Contact forces on a line: energy bounds for AAB, AAC and AABC with masses 1 : 2 : 3

Particles on a continuous line, at zero total momentum, have H = Σpᵢ²/2mᵢ − Σgᵢⱼ δ(xᵢ − xⱼ), with ħ = 1, masses m_A = 1, m_B = 2 and m_C = 3, and couplings g_AA = 1, g_AB = 1, g_AC = 4 and g_BC = 3. Like particles are bosons. Bound the bottom E of the spectrum of AAB, AAC and AABC, and test its stability.

Bounds given as decimals are rounded outwards (lower ones down, upper ones up), and decimal values of ε down. Percentages come from the printed numbers.

Pairs. If the kinetic energy is shared out as Σaᵢⱼpᵢⱼ², with pᵢⱼ conjugate to xᵢ − xⱼ, each attractive pair contributes at least −g²/4a. With μ the reduced mass, the naive a = 1/[2μ(N − 1)], for N particles, drops the pairs' overall motion, and Hall and Post's a = (mᵢ + mⱼ)/(2μΣm) does not. Their optimized version also mixes spectators' momenta into each pᵢⱼ (particles are numbered alphabetically). Percentages are gaps to the best upper bound, relative to its size.
For AAB, the attractive pairs AA and AB get a = (1/2, 3/8) and E ≥ −1/2 + 2 × (−2/3) = −11/6 (50%), or a = (1/2, 9/16) and E ≥ −1/2 + 2 × (−4/9) = −25/18 (14%). With p₁₂ = (p₁ − p₂)/2 and p₁₃ = (p₁ − p₃)/2 − (1/8)p₂, the shares can be a = (0.5867, 0.5289), rounded down, and E ≥ −1.372 (12%).
For AAC, the attractive pairs AA and AC get a = (1/2, 1/3) and E ≥ −1/2 + 2 × (−12) = −49/2 (76%), or a = (2/5, 8/15) and E ≥ −5/8 + 2 × (−15/2) = −125/8 (13%). With p₁₂ = (p₁ − p₂)/2 and p₁₃ = (p₁ − p₃)/2 − (9/28)p₂, the shares can be a = (0.1903, 0.5999), rounded down, and E ≥ −14.65 (5.5%).
For AABC, the attractive pairs AA, AB, AC and BC get a = (1/3, 1/4, 2/9, 5/36) and E ≥ −3/4 + 2 × (−1) + 2 × (−18) − 81/5 = −1099/20 (129%), or a = (2/7, 9/28, 8/21, 25/84) and E ≥ −7/8 + 2 × (−7/9) + 2 × (−21/2) − 189/25 ≥ −31.00 (29%). With p₁₂ = (p₁ − p₂)/2, p₁₃ = (p₁ − p₃)/2 − (9/79)p₂ − (17/158)p₄, p₁₄ = (p₁ − p₄)/2 − (19/59)p₂ − (37/118)p₃ and p₃₄ = (p₃ − p₄)/2 − (5/21)(p₁ + p₂), the shares can be a = (0.1709, 0.1538, 0.5275, 0.3325), rounded down, and E ≥ −26.65 (11%).

Orderings. Cut space into the orderings of the particles, and split each contact's g into shares y and y′ for the two orderings that meet there. In one ordering, give the particles numbers u that step up by y from left to right. Completing the squares |∂ᵢΨ + 2mᵢuᵢΨ|², with Σmu shifted to 0, absorbs those shares and leaves the energy ε = −2[Σmu² − (Σmu)²/Σm], so E ≥ min ε. One choice is y = g/2. Another is Barta's, 2mᵢuᵢ = −∂ᵢ ln ψ for ψ = exp(−Σκᵢⱼ|xᵢ − xⱼ|) with κ = μg, and then ε is ψ's local energy. Mirror images are counted together.
For AAB, κ = 1/2 (AA) and 2/3 (AB).
ordering | ε for y = g/2 | 2mu from ψ | its ε
AAB | −11/8 | −7/6, −1/6, 4/3 | −41/36
ABA | −1 | −7/6, 0, 7/6 | −49/36
Halving is limited by AAB, where u = (0, 1/2, 1) and E ≥ −2[9/4 − (5/2)²/4] = −11/8 (13%). Barta's choice is limited by ABA, and gives E ≥ −49/36 (11%).
For AAC, κ = 1/2 (AA) and 3 (AC).
ordering | ε for y = g/2 | 2mu from ψ | its ε
AAC | −62/5 | −7/2, −5/2, 6 | −61/4
ACA | −16 | −7/2, 0, 7/2 | −49/4
Halving is limited by ACA, where u = (0, 2, 4) and E ≥ −2[28 − 10²/5] = −16 (15%). Barta's choice is limited by AAC, and gives E ≥ −61/4 (9.8%).
For AABC, κ = 1/2 (AA), 2/3 (AB), 3 (AC) and 18/5 (BC).
ordering | ε for y = g/2 | 2mu from ψ | its ε
AABC | −94/7 | −25/6, −19/6, −34/15, 48/5 | −30.34
AACB | −202/7 | −25/6, −19/6, 12/5, 74/15 | −20.74
ABAC | −157/7 | −25/6, −18/5, −11/6, 48/5 | −28.97
ABCA | −157/7 | −25/6, −18/5, 18/5, 25/6 | −22.77
ACAB | −237/7 | −25/6, −18/5, 17/6, 74/15 | −20.94
BAAC | −25 | −74/15, −17/6, −11/6, 48/5 | −977/36
Halving is limited by ACAB, where u = (0, 2, 4, 9/2) and E ≥ −2[137/2 − 19²/7] = −237/7 (41%). Barta's choice is limited by AABC, and gives E ≥ −30.34 (27%).

Best shares. Maximizing min ε, with y + y′ ≥ g at each contact, is a convex problem, whose solution is rounded here. The last column compares its multipliers with the orderings' probabilities in the best one-term trial state shown below, each rounded so that they add up to 1. For AAB:
ordering | y | ε | probability
AAB | 0.5, 0.447 | −1.222 | 0.613 / 0.636
ABA | 0.553, 0.553 | −1.224 | 0.387 / 0.364
So E ≥ −1.224, and with six decimals in y, E ≥ −1.2223 (0.11%, 0.05 s).
For AAC:
ordering | y | ε | probability
AAC | 0.5, 2.135 | −13.91 | 0.566 / 0.550
ACA | 1.865, 1.865 | −13.92 | 0.434 / 0.450
So E ≥ −13.92, and with six decimals in y, E ≥ −13.907 (0.16%, 0.01 s).
For AABC:
ordering | y | ε | probability
AABC | 0.5, 0.964, 1.861 | −24.09 | 0.138 / 0.123
AACB | 0.5, 1.986, 1.139 | −24.07 | 0.201 / 0.213
ABAC | 1.025, 0.036, 2.275 | −24.06 | 0.128 / 0.117
ABCA | 1.087, 1.5, 1.725 | −24.08 | 0.247 / 0.250
ACAB | 1.732, 2.014, −0.087 | −24.08 | 0.189 / 0.202
BAAC | −0.025, 0.5, 2.268 | −24.08 | 0.097 / 0.095
So E ≥ −24.09, and with six decimals in y, E ≥ −24.072 (0.42%, 0.03 s).

Upper bounds. The state exp(−Σ c × gap between neighbours) is continuous if each rate c depends only on the two groups that the gap separates, and an ordering then has weight Π1/c, as does its mirror image.
For AAB, ψ has c = 7/6 (A|AB) and 4/3 (B|AA), and the weighted mean of its ε gives E ≤ −1.219. A sum of six such terms gives −1.2209 (0.06 s).
For AAC, ψ has c = 7/2 (A|AC) and 6 (C|AA), and the weighted mean of its ε gives E ≤ −721/52. Rates (3.6, 5.9) give −13.879, and a sum of six such terms gives −13.885 (0.2 s).
For AABC, ψ has c = 25/6 (A|ABC), 74/15 (B|AAC), 48/5 (C|AAB), 22/3 (AA|BC) and 233/30 (AB|AC), and the weighted mean of its unrounded ε gives E ≤ −23.86. Rates (4.3, 5.3, 9.2, 7.4, 7.8) give −23.945, and a sum of six such terms gives −23.972 (1.4 s).

Result. The same method bounds the fragments, whose energies are the break-up thresholds. For AAB, −1.2223 ≤ E ≤ −1.2209. The thresholds obey E(AB) ≥ −1/3 and E(AA) ≥ −1/4, so AAB is stable by at least 0.88. For AAC, −13.907 ≤ E ≤ −13.885. The thresholds obey E(AC) ≥ −6 and E(AA) ≥ −1/4, so AAC is stable by at least 7.8. For AABC, −24.072 ≤ E ≤ −23.972. The thresholds obey E(AAC) ≥ −13.907, E(ABC) ≥ −13.637, E(AC) + E(AB) ≥ −6.334 and E(BC) + E(AA) ≥ −5.650, and the rest are no lower than the last, so AABC is stable by at least 10.